Bazley's matrices for the lowest S state of two particles of masses 5 and 1 around a charge 10

In the continuum, with a fixed nucleus, in units of 1/10 bohr and 100 hartree,
H = p₁²/10 + p₂²/2 − 1/r₁ − 1/r₂ + 1/(10r₁₂).
Bound E, the bottom of the spectrum with L = 0 and even parity.

Final and intermediate bounds are rounded outwards (lower ones down, upper ones up), with their coefficients rounded in the safe direction. Gaps come from the printed bounds.

1. No repulsion. The lowest S levels Eₖ are −3 (1s1s), −21/8 (1s2s), −23/9 (1s3s) and −81/32 (1s4s), with the continuum at −5/2, so E ≥ −3. The radial functions, before normalizing, are
1s of particle 1: e^(−5r); 1s of particle 2: e^(−r); 2s of particle 2: (2 − r)e^(−r/2); 3s of particle 2: (27 − 18r + 2r²)e^(−r/3).

2. The matrix B of r₁₂. With x < y the two radii, r₁₂'s Legendre series contains (x²/(3y) + y)P₀. Call the radial integrals Dₖ. For example, particle 1's 1s cloud, spherically averaged, lies at a mean distance r + 1/(25r) − (1/(25r) + 0.1)e^(−10r) from a point at radius r.
B₁₁ = D₀ ≈ 1.53843
B₁₂ = D₀ ≈ −0.550873
B₂₂ = D₀ ≈ 6.00981
B₁₃ = D₀ ≈ −0.239540
B₂₃ = D₀ ≈ −1.84833
B₃₃ = D₀ ≈ 13.5044

3. Projecting the repulsion. On any span of these states, 1/(10r₁₂) ≥ B⁻¹/10 by Cauchy–Schwarz, while states outside it keep at least the next bare level. With 1s1s alone, B₁₁ ≤ 1.5385 gives E ≥ min(−3 + 1/(10·1.5385), −21/8) = −9031/3077 ≥ −2.93501.
For more states, let M = 10B + diag(1/(Eₖ − e)). By Sylvester's law of inertia, the projected operator has as many levels below e as there are Eₖ < e, less the number of M's negative pivots. Each M below comes from the rounded B, and its pivots have the same signs with the exact B.
With 1s2s added, at e = −2.93292, above one bare level, M ≈ [0.47673, −5.508730; −5.508730, 63.34570] has pivots 0.48, −0.31. So E ≥ −2.93292.
With 1s3s added, at e = −2.93237, above one bare level, M ≈ [0.59796, −5.508730, −2.395400; −5.508730, 63.35151, −18.48330; −2.395400, −18.48330, 137.6978] has pivots 0.60, 12.6, −2.38. So E ≥ −2.93237.
Likewise, at e = −2.60691, above two bare levels, M ≈ [12.84035, −5.508730, −2.395400; −5.508730, 4.81894, −18.48330; −2.395400, −18.48330, 154.5165] has pivots 12.8, 2.46, −0.95, so the second S level is at least −2.60691.

4. A trial state. Couple the orbitals e^(−11r) (s) and e^(−2r) (s), which have ⟨p²⟩ = 121 and 4, and ⟨1/r⟩ = 11 and 2.
The first has the potential 1/r − (1/r + 11)e^(−22r), which over the second's radial density 32r²e^(−4r) gives F⁰ ≈ 2 − 0.04734 − 0.04005 = 1.91261.
Multiplying the exponents by t gives ⟨H⟩ ≤ 14.1t² − 12.80873t, whose minimum at t ≈ 0.4542 proves E ≤ −2.90892.

Result: −2.93237 ≤ E ≤ −2.90892. Relative to the trial energy's rise above step 1, 0.09108, the gaps are 28.6% (one state), 26.4% (two states) and 25.7% (three states). A large basis gives −2.90913 (uncertified), 0.02324 above the lower bound and 0.00021 below the upper. Removing the outer particle within this sector takes between 40.8 and 43.3 hartrees.